Ground-state bootstrap of three coupled Kerr oscillators with two-photon driving

Bosonic modes a, b and c have, with no cut-off on the number of quanta,
  H = a†²a² + a†a + 0.5b†²b² + 2b†b + 0.5(b†² + b²) + 2c†²c² − 2c†c − (a†b + b†a) − 2(b†c† + bc) + 0.25(a†c + c†a).
Bound its lowest eigenvalue E₀ on both sides.

Bounds, including derived ones, are rounded outwards (lower ones down, upper ones up). Widths and growth factors come from the printed numbers.

Means are taken in a ground state, averaged over (a, b, c) → (−a, −b, −c) and complex conjugation, so they are real. The equations of motion are
  [a, H] = 2a†a² + a − b + 0.25c
  [b, H] = b†b² − a + b† + 2b − 2c†
  [c, H] = 4c†c² + 0.25a − 2b† − 2c
Stationarity, ⟨[O, H]⟩ = 0, gives
  O = a²: 4⟨a†a³⟩ + 4⟨a²⟩ − 2⟨ab⟩ + 0.5⟨ac⟩ = 0
  O = a†b: −2⟨a†b†a²⟩ + ⟨b†²ab⟩ − ⟨a†a⟩ + ⟨ab⟩ + ⟨b†a⟩ − 2⟨ac⟩ + ⟨b†b⟩ − 0.25⟨c†b⟩ = 0
  O = ab: 2⟨a†a²b⟩ + ⟨b†ab²⟩ − ⟨a²⟩ + 3⟨ab⟩ + ⟨b†a⟩ − 2⟨c†a⟩ − ⟨b²⟩ + 0.25⟨bc⟩ = 0
  O = b²: 2⟨b†b³⟩ − 2⟨ab⟩ + 5⟨b²⟩ + 2⟨b†b⟩ − 4⟨c†b⟩ + 1 = 0
  O = c²: 8⟨c†c³⟩ + 0.5⟨ac⟩ − 4⟨c†b⟩ = 0
No operator lowers the ground energy, so ⟨O†[H, O]⟩ ≥ 0:
  O = a: −2⟨a†²a²⟩ − ⟨a†a⟩ + ⟨b†a⟩ − 0.25⟨c†a⟩ ≥ 0
  O = a†: 2⟨a†²a²⟩ + 5⟨a†a⟩ − ⟨b†a⟩ + 0.25⟨c†a⟩ + 1 ≥ 0
  O = b: −⟨b†²b²⟩ + ⟨b†a⟩ − ⟨b²⟩ − 2⟨b†b⟩ + 2⟨bc⟩ ≥ 0
  O = b†: ⟨b†²b²⟩ − ⟨b†a⟩ + ⟨b²⟩ + 4⟨b†b⟩ − 2⟨bc⟩ + 2 ≥ 0
  O = a†a: ⟨b†a⟩ − 0.25⟨c†a⟩ ≥ 0
  O = a†b: 2⟨a†²b†a²b⟩ − ⟨a†b†²ab²⟩ + ⟨a†b†a²⟩ − ⟨a†ab²⟩ + 3⟨a†b†ab⟩ + 2⟨a†abc⟩ − ⟨b†²ab⟩ + 0.25⟨b†c†ab⟩ − ⟨b†²b²⟩ + ⟨b†a⟩ − ⟨b²⟩ − ⟨b†b⟩ + 2⟨bc⟩ ≥ 0

For a short certificate, H equals −6.5 + Σ v†Gv, where the positive pivots of G's Gaussian elimination show that it is a sum of squares:
  v = (c², bc, b², c†c, b†c, b†b, a†a, 1), G = [0.93, 0.194, 0, 0, −0.379, 0, 0, 0; 0.194, 0.858, −0.168, 0.379, 0.033, 0, 0, −2; 0, −0.168, 0.135, −0.033, 0, 0, 0, 0.5; 0, 0.379, −0.033, 1.07, −0.194, −0.5565, 0, −1.6879; −0.379, 0.033, 0, −0.194, 0.255, 0.168, 0, −0.02; 0, 0, 0, −0.5565, 0.168, 0.365, 0, 0.5; 0, 0, 0, 0, 0, 0, 1, −0.805; 0, −2, 0.5, −1.6879, −0.02, 0.5, −0.805, 6.5], pivots ≈ 0.93, 0.82, 0.10, 0.87, 0.0048, 0.0058, 1.0, 0.13
    v†Gv = a†²a² + 0.5b†²b² + 2c†²c² − 0.61a†a + 0.5(b†² + b²) + 1.365b†b − 2(b†c† + bc) + 0.148(b†c + c†b) − 2.0508c†c + 6.5
  v = (c, b, a), G = [0.0508, −0.148, 0.25; −0.148, 0.635, −1; 0.25, −1, 1.61], pivots ≈ 0.051, 0.20, 0.018
    v†Gv = 1.61a†a − (a†b + b†a) + 0.25(a†c + c†a) + 0.635b†b − 0.148(b†c + c†b) + 0.0508c†c
So E₀ ≥ −6.5.

By themselves, squares O†O with O above degree 2 add nothing, since their leading terms can't cancel. They count in the rows that impose both ⟨O†O⟩ ≥ 0 and ⟨O†[H, O]⟩ ≥ 0. The table has the least and greatest ⟨H⟩ that the constraints allow, for all O up to a degree, from exactly checked semidefinite duals. The width between them is relative to 1.64, the best upper bound's gain over the best coherent state, whose energy is about −3.658.

constraints | free moments | lower | upper | width | seconds
squares only | 78 | −5.43 | none | — | 0.2
both, degree 2 | 144 | −5.43 | −2.56 | 1.8 | 0.8
both, degree 3 | 502 | −5.313 | −5.06 | 0.15 | 62

A trial state with 18 oscillator states a mode gives E₀ ≤ −5.301. With constraints left out at degree 3, each bound's distance from the opposite end of the best interval, [−5.313, −5.301], grows by the factor in brackets:

restriction | lower | upper
O above degree 2 only annihilates | −5.388 (×7.3) | −3.24 (×8.2)
O above degree 2 has at most one creation operator | −5.337 (×3.0) | −4.42 (×3.5)
no O above degree 2 mixes modes | −5.397 (×8.0) | −3.33 (×7.8)
⟨O†[H, O]⟩ ≥ 0 only to degree 2, stationarity kept | −5.319 (×1.5) | −4.52 (×3.1)
⟨O†O⟩ only to degree 2 | −5.374 (×6.1) | −4.66 (×2.6)

With ⟨H⟩ at most the trial state's energy, the constraints bound other means, beside uncertified values.

mean of | certified at degree 3 | an optimum with squares only
a†a | [0.56, 0.67] | 0.60
b†b | [1.385, 1.460] | 1.39
c†c | [1.400, 1.425] | 1.42
a†²a² | [0.159, 0.183] | 0.15
a†² + a² | [−0.769, −0.712] | −0.69
a†b + b†a | [1.69, 1.87] | 1.74
a†b† + ab | [−1.66, −1.54] | −1.59
a†b†ab | [0.73, 0.86] | 0.84

The best coherent state, rounded to a = −0.7i, b = −1.2i and c = 1.1i, gives E₀ ≤ −3.629. The ratio ⟨a†²a²⟩/⟨a†a⟩² is in [0.35, 0.59], so the number distribution is narrower than Poisson's.